Thermal correlation of the spin-½ XYZ model on the Lieb lattice with two types of bond at T = 16

The infinite Lieb lattice has sites A, B and C in each cell (x,y). With a bare letter meaning cell 0, the bonds of type 1 are the translates of A–B, A–B(−1,0) and A–C; those of type 2 are the translates of A–C(0,−1). Each site has Pauli matrices X, Y, Z, and H is the sum of XᵢXⱼ + 2 YᵢYⱼ + 4 ZᵢZⱼ over bonds of type 1 and −(1/2) XᵢXⱼ − YᵢYⱼ − 2 ZᵢZⱼ over bonds of type 2. Bound ⟨Z₁Z₂⟩, where spin 1 is on A and spin 2 is on B, in any equilibrium state at temperature T = 16 that has all of H's symmetries.

Bounds are rounded outwards (lower ones down, upper ones up), unless marked "about". Gaps come from the printed numbers.

In equilibrium no local operator a can lower the free energy, which gives the energy–entropy balance ⟨a†[H,a]⟩/T ≥ ⟨a†a⟩ ln(⟨a†a⟩/⟨aa†⟩). The right side is convex, and so at least its tangent (1 + t)⟨a†a⟩ − c⟨aa†⟩ whenever c ≥ eᵗ.

Number the nearby sites 3 = B(−1,0), 4 = C, 5 = C(0,−1), 6 = A(1,0). Then [H, X₁] = −4iZ₁Y₂ + 8iY₁Z₂ − 4iZ₁Y₃ + 8iY₁Z₃ − 4iZ₁Y₄ + 8iY₁Z₄ + 2iZ₁Y₅ − 4iY₁Z₅ and [H, Z₁] = −2iY₁X₂ + 4iX₁Y₂ − 2iY₁X₃ + 4iX₁Y₃ − 2iY₁X₄ + 4iX₁Y₄ + iY₁X₅ − 2iX₁Y₅, and so on. Symmetry, with complex conjugation, reduces the averages needed below to m₁ = ⟨Z₁Z₂⟩, m₂ = ⟨X₁X₂⟩, m₃ = ⟨Y₁Y₂⟩, m₄ = ⟨Z₁Z₆⟩, m₅ = ⟨Y₁Y₄⟩, m₆ = ⟨Y₁Y₅⟩, m₇ = ⟨X₁X₄⟩ and m₈ = ⟨X₁X₅⟩. Each inequality is scaled to whole numbers.

For a lower bound:
a = −iY₂ − Z₁X₂ has ⟨a†a⟩ = 2 − 2m₁, ⟨aa†⟩ = 2 + 2m₁ and ⟨a†[H,a]⟩ = 16 − 32m₁ − 8m₂ − 12m₃ + 16m₄ − 4m₅ + 2m₆ − 2m₇ + m₈, and with t = 3/2, c = 9/2 gives 80 + 192m₁ − 8m₂ − 12m₃ + 16m₄ − 4m₅ + 2m₆ − 2m₇ + m₈ ≥ 0.
As no m exceeds 1 in size, m₁ ≥ −125/192, about −0.651.

For an upper bound:
a = X₂ has ⟨a†a⟩ = 1, ⟨aa†⟩ = 1 and ⟨a†[H,a]⟩ = −16m₁ − 8m₃, and with t = 0, c = 1 gives −2m₁ − m₃ ≥ 0.
a = −iY₂ has ⟨a†a⟩ = 1, ⟨aa†⟩ = 1 and ⟨a†[H,a]⟩ = −16m₁ − 4m₂, and with t = 0, c = 1 gives −4m₁ − m₂ ≥ 0.
The positive operator (1 + X₁X₃)(1 + Y₁Y₃) gives 1 − m₁ + m₂ + m₃ ≥ 0.
Added with weights 1, 1, 1, these make 1 − 7m₁ ≥ 0. So m₁ ≤ 1/7.

Imposing this for every a on k connected sites, at 12 equally spaced t up to ±1.1, with stationarity and positive density matrices on k + 1 sites, is a semidefinite program. Gaps are relative to the size of a 14-site cluster's uncertified −0.25.
k | shapes of k sites | unknown averages | m₁ ≥ | m₁ ≤ | gap | time
1 | 3 | 9 | −1.000 | 0.148 | 459% | 0.3 s
2 | 3 | 27 | −0.500 | −0.044 | 182% | 0.5 s
3 | 6 | 246 | −0.356 | −0.145 | 84% | 11 s

At k = 3, the range is [−1.000, 0.999] without the balance inequalities, [−0.939, −0.126] with only the negative t, [−0.356, −0.125] with only the positive t, and [−0.367, −0.143] with four t up to ±0.9. Leaving out stationarity changes neither end by as much as 0.001. At other temperatures, with the t spaced to suit, it is [−0.068, −0.058] at T = 64, [−0.148, −0.103] at T = 32, [−0.751, −0.128] at T = 8 and [−0.946, −0.078] at T = 4.